Lehmann's bounds on four ³B₁ levels of He₂H₂⁴⁺ (regular tetrahedron, R = 1.5 bohr)

Two electrons move in the continuum around fixed nuclei: He(1), He(2), H(1) and H(2) form a regular tetrahedron of edge R, where R = 1.5. In atomic units Ĥ = h₁ + h₂ + 1/r₁₂, with h = −∇²/2 − 2/r_He(1) − 2/r_He(2) − 1/r_H(1) − 1/r_H(2). Energies omit the nuclear repulsion, 1/1.5 + 4·2/1.5 + 4/1.5 ≈ 8.667. The point group is C2v, with He(1) at (0.75, 0, 0.35), He(2) at (−0.75, 0, 0.35), H(1) at (0, −0.75, −0.71) and H(2) at (0, 0.75, −0.71). In the sector ³B₁ (transforming like x), the levels are E₀ ≤ E₁ ≤ …, with each multiplet counted once. Enclose the lowest few together.

Energy bounds are rounded outwards (lower ones and ρ down, upper ones up), and certified gaps are rounded up. Heights above E₀ and their percentages come from the printed bounds.

The states of h below −0.87 are counted by the eigenvalues above 1 of its Birman–Schwinger kernel. Expanding that in 2024 Sturmians, with a bound on the rest, shows that eigenvalue number 30 is at most 0.95, so there are only 29: 12×a₁ + 7×b₁ + 7×b₂ + 3×a₂. Gaussian orbitals |i⟩ approximate those, and 4×a₁ + 2×b₁ + b₂ + a₂ more allow for correlation. Bounds on their residuals prove h ≥ Σ eᵢ|i⟩⟨i| − 0.87(1 − P), where P projects on all 37. These are the main ones used below, with their radius about the centre of charge, their mean inverse distance from each kind of centre (which shows where they sit) and their e:

orbital | √⟨r²⟩ | ⟨1/r_He(1)⟩ | ⟨1/r_H(1)⟩ | e
1a₁ | 0.962 | 1.33 | 0.80 | −5.133
1b₁ | 1.16 | 1.46 | 0.66 | −4.097
2a₁ | 1.34 | 0.81 | 1.02 | −3.294
3a₁ | 2.1 | 0.61 | 0.52 | −2.220
2b₁ | 2.0 | 0.63 | 0.61 | −2.009
3b₁ | 2.6 | 0.56 | 0.40 | −1.728
4b₁ | 3.1 | 0.40 | 0.37 | −1.149
5b₁ | 3.6 | 0.36 | 0.37 | −1.135

Without repulsion a configuration has its bare energy, the sum of its e. A state with an electron outside P is only known to lie above −5.133 − 0.87 = −6.003, a ceiling on every bound from these orbitals. Bazley's projection restores part of the repulsion: by Cauchy–Schwarz, 1/r₁₂ is at least the operator that is (Q r₁₂ Q)⁻¹ on a set Q of configurations and 0 elsewhere, so that replacement lowers every level.

Alone in Q, a configuration is lifted by 1/⟨r₁₂⟩, which is less than its true ⟨1/r₁₂⟩, while the others stay at their bare energies. The lowest few are:

sector | configuration | bare | ⟨r₁₂⟩ | bare + 1/⟨r₁₂⟩ | ⟨1/r₁₂⟩
³B₁ | 1a₁ 1b₁ | −5.133 − 4.097 = −9.230 | 1.653 | −8.63 | 0.680
³B₁ | 1b₁ 2a₁ | −4.097 − 3.294 = −7.391 | 1.750 | −6.82 | 0.651
³B₁ | 1a₁ 2b₁ | −5.133 − 2.009 = −7.142 | 2.125 | −6.67 | 0.555
³B₁ | 1a₁ 3b₁ | −5.133 − 1.728 = −6.861 | 2.526 | −6.47 | 0.472
³B₁ | 1b₁ 3a₁ | −4.097 − 2.220 = −6.317 | 2.245 | −5.87 | 0.543
³B₁ | 1a₁ 4b₁ | −5.133 − 1.149 = −6.282 | 3.034 | −5.95 | 0.385
³B₁ | 1a₁ 5b₁ | −5.133 − 1.135 = −6.268 | 3.564 | −5.99 | 0.344

That projection supplies a ρ ≤ Eₙ. Take the lowest n Ritz functions ψ of K correlated Gaussians, with upper bounds λ and residuals r = (Ĥ − λ)ψ. If their matrix of (Ĥ − x)(Ĥ − ρ) has k negative eigenvalues, then at least k levels lie between x and ρ, so Eₙ₋ₖ > x. That is Lehmann's bound. Even with half its kinetic energy, h is certified to stay above −7.3. So with T the electrons' kinetic energy and any s > 0, Ĥ + c ≥ (T + s)/2 for c = 14.6 + s/2. Dividing the product by Ĥ + c gives a weighted bound, in which (ρ + c)μ takes the place of ‖r‖² when x is near λ, for a certified μ ≥ 2⟨r|(T + s)⁻¹|r⟩. For comparison, "one by one" estimates the gap from applying that to single functions from the top down, each taking as its ρ the better of the result for the level above and Bazley's bound on it.

³B₁ has 16·9 (a₁⊗b₁) + 8·4 (b₂⊗a₂) = 176 configurations. With Q made from the lowest orbitals:

orbitals | size of Q | E₀ ≥ | E₁ ≥ | E₂ ≥ | E₃ ≥ | E₄ ≥
2 | 1 | −8.625 | −7.391 | −7.142 | −6.861 | −6.317
3 | 2 | −8.625 | −7.142 | −6.861 | −6.820 | −6.317
6 | 4 | −8.608 | −7.142 | −6.861 | −6.819 | −6.282
9 | 10 | −8.605 | −6.861 | −6.817 | −6.660 | −6.282
13 | 21 | −8.601 | −6.803 | −6.660 | −6.451 | −6.282
29 | 105 | −8.594 | −6.796 | −6.645 | −6.438 | ceiling
33 | 136 | −8.582 | −6.791 | −6.633 | −6.433 | ceiling
37 | 176 | −8.575 | −6.781 | −6.628 | −6.422 | ceiling

Take n = 4, ρ = −6.003, s = 5 and c = 17.1. In brackets is each Ritz value's gap to its weighted lower bound, with both rounded outwards:

K | λ₀ | λ₁ | λ₂ | λ₃ | seconds
8 | −8.461 (3.598) | −6.583 (3.627) | −6.411 (3.211) | −6.184 (2.960) | 0.8
16 | −8.528 (1.074) | −6.710 (2.076) | −6.556 (1.385) | −6.322 (1.447) | 1.7
32 | −8.551 (0.081) | −6.749 (0.574) | −6.594 (0.633) | −6.392 (0.707) | 4.6
64 | −8.559 (0.017) | −6.760 (0.084) | −6.610 (0.111) | −6.408 (0.149) | 14
128 | −8.5605 (0.0025) | −6.762 (0.015) | −6.613 (0.022) | −6.410 (0.028) | 46
256 | −8.56076 (0.00039) | −6.7630 (0.0022) | −6.6136 (0.0039) | −6.4111 (0.0051) | 170

At K = 256, the certified gaps compare with the estimates from the matrix's diagonal alone:

level | ‖r‖²/(ρ − λ) | unweighted gap | μ(ρ + c)/(ρ − λ) | weighted gap | one by one
E₀ | 0.478/2.55776 ≈ 0.19 | 0.20 | 8.63×10⁻⁵·11.097/2.55776 ≈ 0.00037 | 0.00039 | 0.00050
E₁ | 0.389/0.7600 ≈ 0.51 | 0.53 | 0.000145·11.097/0.7600 ≈ 0.0021 | 0.0022 | 0.011
E₂ | 0.388/0.6106 ≈ 0.64 | 0.64 | 0.000211·11.097/0.6106 ≈ 0.0038 | 0.0039 | 0.011
E₃ | 0.309/0.4081 ≈ 0.76 | 0.74 | 0.000183·11.097/0.4081 ≈ 0.0050 | 0.0051 | 0.0050

level | leading configurations (uncertified) | best enclosure | height above E₀
E₀ | 1a₁ 1b₁ over 99% | [−8.56115, −8.56076] | —
E₁ | 1b₁ 2a₁ 94% | [−6.7652, −6.7630] | [1.79556, 1.79815] (±0.072%)
E₂ | 1a₁ 2b₁ 90% | [−6.6175, −6.6136] | [1.94326, 1.94755] (±0.11%)
E₃ | 1a₁ 3b₁ 93% | [−6.4162, −6.4111] | [2.14456, 2.15005] (±0.13%)